Three-index conditions on a few orbitals: BeF⁺, (8e, 8o)

The bond length is set to 1.36 Å. H is the Coulomb Hamiltonian of 8 electrons in the 8 natural orbitals of a ¹A₁ CASSCF/cc-pVDZ solution, with 2 inner orbitals (2 a₁) kept full. This finite model is defined by its integrals in double precision, and its lower bounds say nothing about the continuum.

Orbitals (C2v labels; outer means beyond the valence shells):
1 (a₁): F 2sσ
2 (a₁): F 2pσ
3 (b₁), 4 (b₂): F 2pπ
5 (b₁), 6 (b₂): partly outer F pπ
7 (a₁): partly outer F pσ
8 (a₁): outer F sσ

The determinant Φ with occupations |22220000⟩ lies at −113.7775 hartree. E is H's lowest singlet eigenvalue, in millihartree (mEh) from there, and −E will be called the correlation energy. On which orbitals must T1 and T2′ be imposed to mend the DQG lower bound?

Energy bounds are rounded outwards (lower ones down, upper ones up). The gaps and percentages that follow come from the printed numbers.

⟨H⟩ is linear in the one- and two-electron density matrices (the moments), so its minimum under conditions that every state obeys is a lower bound, here certified in interval arithmetic. The minimizing moments are called the optimum. With annihilators a, occupations n = a†a and their total N, ⟨B†B⟩ ≥ 0 for any linear combination B of monomials aa (D), a†a† (Q) or a†a (G). For aaa (T1) or a†aa (T2), the three-electron terms cancel in ⟨B†B + BB†⟩ ≥ 0. T2′ is ⟨B†B + CC†⟩ ≥ 0, where C is of type a†aa and B adds single annihilators to it. The moments are spin-invariant, and obey the sum rules ⟨X(N − 8)⟩ = ⟨XS_z⟩ = 0 for X = 1 or a†a.

Full CI (492 ¹A₁ functions) gives a state Ψ with the leading weights |22220000⟩ 0.962, |22111100⟩ 0.0061, |21121010⟩ 0.0056, |21210110⟩ 0.0056, |22022000⟩ 0.0038, |22200200⟩ 0.0038 and occupations 1.991, 1.978, 1.976, 1.976, 0.023, 0.023, 0.022, 0.009. Ψ proves E ≤ −141.833 and is numerically exact, so a lower bound's gap to that is its own slack. DQG gives E ≥ −149.42 in 0.2 s, a gap of 7.587 mEh, or 5.3% of the correlation energy.

Restricted to k orbitals, T1 and T2′ are matrices with one row for each operator, or k(2k² − k + 1) spin-adapted rows. The DQG optimum, with (uncertified) occupations 1.989, 1.977, 1.975, 1.975, 0.025, 0.025, 0.023, 0.011, violates them by over 10⁻⁵ on 1 of the 28 pairs, 13 of the 56 triples and 46 of the 70 quadruples of orbitals. An eigenvalue is the least value of a condition's mean square over B with coefficients of norm 1. Each line below adds the conditions on one of the most violated sets to DQG, or on all sets of a size at once, as separate matrices.
orbitals | rows | lowest eigenvalue | E ≥ | DQG gap closed
{2,7} | 14 | −0.00063 | −149.40 | 0.3%
{2,7,8} | 48 | −0.0010 | −149.39 | 0.4%
{2,3,7} | 48 | −0.00096 | −149.40 | 0.3%
{2,4,7} | 48 | −0.00096 | −149.40 | 0.3%
{1,2,7,8} | 116 | −0.0027 | −147.74 | 22%
{1,3,5,8} | 116 | −0.0019 | −148.53 | 12%
{1,4,6,8} | 116 | −0.0019 | −148.53 | 12%
{2,3,5,7} | 116 | −0.0015 | −149.34 | 1.1%
all pairs | 392 | – | −149.40 | 0.3%
all triples | 2688 | – | −149.37 | 0.7%
all quadruples | 8120 | – | −146.31 | 41%

Now grow the best of those quadruples, 1 [F 2sσ], 2 [F 2pσ], 7 [partly outer F pσ] and 8 [outer F sσ], by adding each time the orbital that exposes the lowest eigenvalue. The DQG optimum violates T1 on the set. For B = a₇↑a₂↓a₂↑ (braces are anticommutators), {B†, B} = n₂↑n₂↓n₇↑ + (1−n₂↑)(1−n₂↓)(1−n₇↑) = 1 − n₂↑ − n₂↓ − n₇↑ + n₂↑n₂↓ + n₂↑n₇↑ + n₂↓n₇↑ has the mean 0.0007 in Ψ, but −0.0006 in that optimum.
The DQG optimum violates T2′ on the set. Take B₁ = a†₈↓a₂↑a₁↑, B₂ = a†₁↓a₈↑a₂↑, B₃ = a†₁↓a₇↑a₁↑ and B₄ = a†₁↓a₈↑a₁↑.
rounded mean of | Ψ | DQG
{B₁†, B₁} = n₁↑n₂↑(1−n₈↓) + (1−n₁↑)(1−n₂↑)n₈↓ = n₈↓ + n₁↑n₂↑ − n₁↑n₈↓ − n₂↑n₈↓ | 0.98220 | 0.98275
{B₂†, B₂} = (1−n₁↓)n₂↑n₈↑ + n₁↓(1−n₂↑)(1−n₈↑) | 0.01045 | 0.00948
{B₃†, B₃} = n₁↑(1−n₁↓)n₇↑ + (1−n₁↑)n₁↓(1−n₇↑) | 0.00394 | 0.00389
{B₄†, B₄} = n₁↑(1−n₁↓)n₈↑ + (1−n₁↑)n₁↓(1−n₈↑) | 0.00115 | 0.00066
{B₁†, B₂} = [n₂↑ + (1−n₂↑)]a†₁↑a†₁↓a₈↓a₈↑ = a†₁↑a†₁↓a₈↓a₈↑ | −0.02374 | −0.01066
{B₁†, B₃} = [n₁↑ + (1−n₁↑)]a†₁↓a†₂↑a₈↓a₇↑ = a†₁↓a†₂↑a₈↓a₇↑ | 0.02590 | 0.02764
{B₁†, B₄} = [n₁↑ + (1−n₁↑)]a†₁↓a†₂↑a₈↓a₈↑ = a†₁↓a†₂↑a₈↓a₈↑ | 0.00790 | 0.01890
{B₂†, B₃} = [(1−n₁↓) + n₁↓]a†₂↑a†₈↑a₇↑a₁↑ = a†₂↑a†₈↑a₇↑a₁↑ | −0.00545 | −0.00561
{B₂†, B₄} = [(1−n₁↓)n₈↑ − n₁↓(1−n₈↑)]a†₂↑a₁↑ = −(n₁↓ − n₈↑)a†₂↑a₁↑ | −0.00075 | −0.00146
{B₃†, B₄} = [n₁↑(1−n₁↓) − (1−n₁↑)n₁↓]a†₇↑a₈↑ = (n₁↑ − n₁↓)a†₇↑a₈↑ | 0.00015 | 0.00032
For B = B₁ − 10B₂ − 15B₃ − 16B₄, the last column gives ⟨B†B + BB†⟩ = 0.98275 + 100×0.00948 + 225×0.00389 + 256×0.00066 + 20×0.01066 − 30×0.02764 − 32×0.01890 − 300×0.00561 − 320×0.00146 + 480×0.00032 = −0.24244, against 0.85010 in Ψ. With 116 rows on {1,2,7,8} (0.3 s), E ≥ −147.74: 22% of the DQG gap is closed.

Adding orbital 3, 4, 5 or 6 would expose an eigenvalue of −0.00026, −0.00026, −0.00036 or −0.00036, so 5 [partly outer F pπ] is next. The previous optimum violates T1 on the enlarged set. Take B₁ = a₈↓a₈↑a₇↑, B₂ = a₇↑a₅↓a₅↑, B₃ = a₈↑a₂↑a₁↓ and B₄ = a₇↑a₂↓a₂↑, with {B₂†, B₃} = 0.
rounded mean of | Ψ | optimum
{B₁†, B₁} = n₇↑n₈↑n₈↓ + (1−n₇↑)(1−n₈↑)(1−n₈↓) = 1 − n₇↑ − n₈↑ − n₈↓ + n₇↑n₈↑ + n₇↑n₈↓ + n₈↑n₈↓ | 0.981952 | 0.981378
{B₂†, B₂} = n₅↑n₅↓n₇↑ + (1−n₅↑)(1−n₅↓)(1−n₇↑) | 0.973459 | 0.972734
{B₃†, B₃} = n₁↓n₂↑n₈↑ + (1−n₁↓)(1−n₂↑)(1−n₈↑) | 0.003877 | 0.004171
{B₄†, B₄} = n₂↑n₂↓n₇↑ + (1−n₂↑)(1−n₂↓)(1−n₇↑) | 0.000687 | 0.000383
{B₁†, B₂} = [n₇↑ + (1−n₇↑)]a†₈↑a†₈↓a₅↓a₅↑ = a†₈↑a†₈↓a₅↓a₅↑ | 0.001246 | 0.001814
{B₁†, B₃} = −[n₈↑ + (1−n₈↑)]a†₇↑a†₈↓a₂↑a₁↓ = −a†₇↑a†₈↓a₂↑a₁↓ | −0.025898 | −0.025297
{B₁†, B₄} = [n₇↑ + (1−n₇↑)]a†₈↑a†₈↓a₂↓a₂↑ = a†₈↑a†₈↓a₂↓a₂↑ | −0.011424 | −0.015462
{B₂†, B₄} = [n₇↑ + (1−n₇↑)]a†₅↑a†₅↓a₂↓a₂↑ = a†₅↑a†₅↓a₂↓a₂↑ | −0.007827 | −0.009403
{B₃†, B₄} = −[n₂↑ + (1−n₂↑)]a†₁↓a†₈↑a₇↑a₂↓ = −a†₁↓a†₈↑a₇↑a₂↓ | 0.000587 | 0.000949
For B = B₁ + B₂ − 12B₃ + 76B₄, the last column gives ⟨B†B + BB†⟩ = 0.981378 + 0.972734 + 144×0.004171 + 5776×0.000383 + 2×0.001814 + 24×0.025297 − 152×0.015462 − 152×0.009403 − 1824×0.000949 = −0.132756, against 3.109015 in Ψ. With 230 rows on {1,2,5,7,8} (0.3 s), E ≥ −147.62: 24% of the DQG gap is closed.

Adding orbital 3, 4 or 6 would expose an eigenvalue of −0.0019, −0.00063 or −0.00089, so 3 [F 2pπ] is next. The previous optimum violates T1 on the enlarged set. Take B₁ = a₃↑a₁↓a₁↑ and B₂ = a₅↓a₅↑a₃↑.
rounded mean of | Ψ | optimum
{B₁†, B₁} = n₁↑n₁↓n₃↑ + (1−n₁↑)(1−n₁↓)(1−n₃↑) = 1 − n₁↑ − n₁↓ − n₃↑ + n₁↑n₁↓ + n₁↑n₃↑ + n₁↓n₃↑ | 0.98146 | 0.98181
{B₂†, B₂} = n₃↑n₅↑n₅↓ + (1−n₃↑)(1−n₅↑)(1−n₅↓) | 0.00060 | 0.00024
{B₁†, B₂} = [n₃↑ + (1−n₃↑)]a†₁↑a†₁↓a₅↓a₅↑ = a†₁↑a†₁↓a₅↓a₅↑ | −0.01157 | −0.01861
In the last column the cross term's size exceeds the Cauchy–Schwarz limit √(0.98181×0.00024) = 0.01535. For B = B₁ + 39B₂, ⟨B†B + BB†⟩ = 0.98181 + 1521×0.00024 − 78×0.01861 = −0.10473, against 0.99160 in Ψ.
The previous optimum violates T2′ on the enlarged set. Take B₁ = a†₁↓a₈↑a₅↑, B₂ = a†₈↓a₅↑a₁↑, B₃ = a†₈↓a₈↑a₃↑ and B₄ = a†₅↓a₅↑a₃↑.
rounded mean of | Ψ | optimum
{B₁†, B₁} = (1−n₁↓)n₅↑n₈↑ + n₁↓(1−n₅↑)(1−n₈↑) = n₁↓ − n₁↓n₅↑ − n₁↓n₈↑ + n₅↑n₈↑ | 0.98156 | 0.98185
{B₂†, B₂} = n₁↑n₅↑(1−n₈↓) + (1−n₁↑)(1−n₅↑)n₈↓ | 0.01108 | 0.01023
{B₃†, B₃} = n₃↑n₈↑(1−n₈↓) + (1−n₃↑)(1−n₈↑)n₈↓ | 0.00396 | 0.00430
{B₄†, B₄} = n₃↑n₅↑(1−n₅↓) + (1−n₃↑)(1−n₅↑)n₅↓ | 0.00104 | 0.00100
{B₁†, B₂} = [n₅↑ + (1−n₅↑)]a†₈↑a†₈↓a₁↓a₁↑ = a†₈↑a†₈↓a₁↓a₁↑ | −0.02374 | −0.01723
{B₁†, B₃} = [n₈↑ + (1−n₈↑)]a†₅↑a†₈↓a₃↑a₁↓ = a†₅↑a†₈↓a₃↑a₁↓ | −0.02895 | −0.03435
{B₁†, B₄} = [n₅↑ + (1−n₅↑)]a†₅↓a†₈↑a₃↑a₁↓ = a†₅↓a†₈↑a₃↑a₁↓ | 0.01353 | 0.02079
{B₂†, B₃} = [(1−n₈↓) + n₈↓]a†₁↑a†₅↑a₈↑a₃↑ = a†₁↑a†₅↑a₈↑a₃↑ | 0.00574 | 0.00613
{B₂†, B₄} = −[n₅↑ + (1−n₅↑)]a†₁↑a†₅↓a₈↓a₃↑ = −a†₁↑a†₅↓a₈↓a₃↑ | −0.00147 | −0.00182
{B₃†, B₄} = [n₃↑ + (1−n₃↑)]a†₅↓a†₈↑a₈↓a₅↑ = a†₅↓a†₈↑a₈↓a₅↑ | −0.00078 | −0.00104
For B = B₁ − 12B₂ + 19B₃ − 15B₄, the last column gives ⟨B†B + BB†⟩ = 0.98185 + 144×0.01023 + 361×0.00430 + 225×0.00100 + 24×0.01723 − 38×0.03435 − 30×0.02079 − 456×0.00613 − 360×0.00182 + 570×0.00104 = −0.14089, against 0.60236 in Ψ. With 402 rows on {1,2,3,5,7,8} (0.7 s), E ≥ −146.17: 43% of the DQG gap is closed.

Adding orbital 4 or 6 would expose an eigenvalue of −0.00081 or −0.00085, so 6 [partly outer F pπ] is next. The previous optimum violates T1 on the enlarged set. Take B₁ = a₈↑a₆↑a₂↑, B₂ = a₈↑a₆↑a₁↑, B₃ = a₆↑a₅↑a₃↑ and B₄ = a₇↑a₆↑a₂↑.
rounded mean of | Ψ | optimum
{B₁†, B₁} = n₂↑n₆↑n₈↑ + (1−n₂↑)(1−n₆↑)(1−n₈↑) = 1 − n₂↑ − n₆↑ − n₈↑ + n₂↑n₆↑ + n₂↑n₈↑ + n₆↑n₈↑ | 0.009184 | 0.009841
{B₂†, B₂} = n₁↑n₆↑n₈↑ + (1−n₁↑)(1−n₆↑)(1−n₈↑) | 0.000626 | 0.000873
{B₃†, B₃} = n₃↑n₅↑n₆↑ + (1−n₃↑)(1−n₅↑)(1−n₆↑) | 0.000704 | 0.000670
{B₄†, B₄} = n₂↑n₆↑n₇↑ + (1−n₂↑)(1−n₆↑)(1−n₇↑) | 0.000592 | 0.000534
{B₁†, B₂} = [n₆↑n₈↑ − (1−n₆↑)(1−n₈↑)]a†₂↑a₁↑ = −(1 − n₆↑ − n₈↑)a†₂↑a₁↑ | −0.000521 | −0.000632
{B₁†, B₃} = −[n₆↑ + (1−n₆↑)]a†₂↑a†₈↑a₅↑a₃↑ = −a†₂↑a†₈↑a₅↑a₃↑ | 0.000091 | 0.000113
{B₁†, B₄} = [n₂↑n₆↑ − (1−n₂↑)(1−n₆↑)]a†₈↑a₇↑ = −(1 − n₂↑ − n₆↑)a†₈↑a₇↑ | −0.000250 | −0.000420
{B₂†, B₃} = −[n₆↑ + (1−n₆↑)]a†₁↑a†₈↑a₅↑a₃↑ = −a†₁↑a†₈↑a₅↑a₃↑ | −0.000354 | −0.000423
{B₂†, B₄} = [n₆↑ + (1−n₆↑)]a†₁↑a†₈↑a₇↑a₂↑ = a†₁↑a†₈↑a₇↑a₂↑ | −0.000280 | −0.000326
{B₃†, B₄} = −[n₆↑ + (1−n₆↑)]a†₃↑a†₅↑a₇↑a₂↑ = −a†₃↑a†₅↑a₇↑a₂↑ | −0.000248 | −0.000268
For B = B₁ + 7B₂ + 7B₃ + 8B₄, the last column gives ⟨B†B + BB†⟩ = 0.009841 + 49×0.000873 + 49×0.000670 + 64×0.000534 − 14×0.000632 + 14×0.000113 − 16×0.000420 − 98×0.000423 − 112×0.000326 − 112×0.000268 = −0.002344, against 0.008394 in Ψ. With 644 rows on {1,2,3,5,6,7,8} (1.0 s), E ≥ −145.54: 51% of the DQG gap is closed.

Orbital 4 [F 2pπ] comes last. With 968 rows on {1,2,3,4,5,6,7,8} (2.5 s), E ≥ −142.198: 95% of the DQG gap is closed, and 0.365 mEh (0.26% of the correlation energy) is left.

Leaving one orbital out loses part of the full gain, from DQG to T1 and T2′ on all orbitals:
orbital | occupation in Ψ | E ≥ | share of the full gain lost
1 [F 2sσ] | 1.991 | −148.53 | 88%
2 [F 2pσ] | 1.978 | −145.94 | 52%
3 [F 2pπ] | 1.976 | −145.54 | 46%
4 [F 2pπ] | 1.976 | −145.54 | 46%
5 [partly outer F pπ] | 0.023 | −145.40 | 44%
6 [partly outer F pπ] | 0.023 | −145.40 | 44%
7 [partly outer F pσ] | 0.022 | −146.00 | 53%
8 [outer F sσ] | 0.009 | −148.44 | 86%

So 7 of the 8 orbitals, with 67% of the rows, bring 54% of what all 8 gain.